A moment hierarchy for spins 5/2 on a ring of 16

All 16 sites have spin s = 5/2. H = Σ J Sᵢ·Sⱼ over 16 bonds:
J = 1 on 1–2, 1–16, 2–3, 3–4, 4–5, 5–6, 6–7, 7–8, 8–9, 9–10, 10–11, 11–12, 12–13, 13–14, 14–15, 15–16
It has 2.8×10¹² states and 32 site symmetries. Enclose its ground-state energy E₀.

Bounds are rounded outwards (lower ones down, upper ones up). Gaps and percentages come from the printed bounds.

Luttinger–Tisza. The matrix J has det(x − J) = x²(x + 2)(x − 2)(x² − 2)²(x⁴ − 4x² + 2)². Its lowest eigenvalue is −2, so J + μ ⪰ 0 for μ = 2. Then H + ½Σ μSᵢ² is a sum of squares, and E₀ ≥ −½Σ μ s(s+1) = −½(16×2×8.75) ≥ −140.00. With s² instead, unentangled states have ⟨H⟩ ≥ −100.00.

Or split H into solvable pieces and their symmetry images, and add up the minima. S(A) sums the spins on the sites A:
  0.5 S₁·S(2,16) ≥ −0.5×(5/2)×(5 + 1) = −7.5 [16 images]
Pairs in several pieces get their full J: 2×0.5 = 1 on 1–2 (and pairs equivalent by symmetry). So E₀ ≥ −16×7.5 = −120. Luttinger–Tisza's optimum would make 0.5 S₁·S(2,16) ≈ −8.8, below its minimum.

Matrix-product states of spin 0 keeping 10, 30, 100 and 300 multiplets (20 s) certify E₀ ≤ −115.00, −115.33, −115.350 and −115.349. From below, minimize ⟨H⟩ over moments that obey ⟨O†O⟩ ≥ 0 for O in a growing span of operators, and two commutator conditions that any ground state meets. Quadratics are Sᵢ·Sⱼ, Sᵢ×Sⱼ and the symmetric traceless tensors SᵢᵃSⱼᵇ (also with i = j). Gaps are relative to the best trial energy, −115.350:
  the identity and the 16 spins, which is Luttinger–Tisza with the best μ (8 moments, <0.1 s): E₀ ≥ −140.00, gap 21%
  + quadratics on the 16 bonds (45 moments, <0.1 s): E₀ ≥ −116.46, gap 0.96%
  + quadratics on 32 pairs within distance 2 (90 moments, 0.1 s): E₀ ≥ −116.27, gap 0.80%
  + quadratics on all 120 pairs (284 moments, 0.7 s): E₀ ≥ −115.79, gap 0.38%
  + ⟨[H, Sᵢ·Sⱼ×Sₖ]⟩ = 0 (284 moments, 0.6 s): E₀ ≥ −115.75, gap 0.35%
  + ⟨[O†, [H, O]]⟩ ≥ 0 (284 moments, 2 s): E₀ ≥ −115.64, gap 0.25%
  + Sᵢ(Sⱼ·Sₖ) and Sᵢ·Sⱼ×Sₖ on connected sites (417 moments, 2 s): E₀ ≥ −115.428, gap 0.068%
So −7.2143 ≤ E₀/16 ≤ −7.2093. Entanglement gains at least −100 + 115.35 = 15.35, and the enclosure's width, 0.078, is 0.51% of that.

The quadratics gain 24.21 in reaching −115.79. That bound falls to −117.15 (6% of the gain lost) without Sᵢ·Sⱼ, falls to −131.89 (67% of the gain lost) without Sᵢ×Sⱼ and barely changes without the tensors.

Uncertified mean ⟨Sᵢ·Sⱼ⟩ in the last relaxation (trial state in brackets):
  distance 1: −7.21 (−7.21) on 16 pairs like 1–2
  distance 2: 5.62 (5.63) on 16 pairs like 1–3
  distance 3: −5.17 (−5.20) on 16 pairs like 1–4
  distance 4: 4.74 (4.78) on 16 pairs like 1–5
  distance 5: −4.54 (−4.59) on 16 pairs like 1–6
  distance 6: 4.37 (4.42) on 16 pairs like 1–7
  distance 7: −4.30 (−4.36) on 16 pairs like 1–8
  distance 8: 4.26 (4.31) on 8 pairs like 1–9
The pieces' gap of 4.0% arises as the trial state's unrounded correlations give 0.5 S₁·S(2,16) ≈ −7.21 against −7.5.

With ⟨H⟩ at most the trial energy, quadratics and commutators certify that in any ground state ⟨Sᵢ·Sⱼ⟩, averaged over the 16 pairs like 1–3, is in [5.47, 5.71], out of [−8.75, 6.25]. Likewise S(S+1) ≤ 2.3, so the total spin is at most 1. As no loop is frustrated, Lieb–Mattis does better, and gives exactly 0.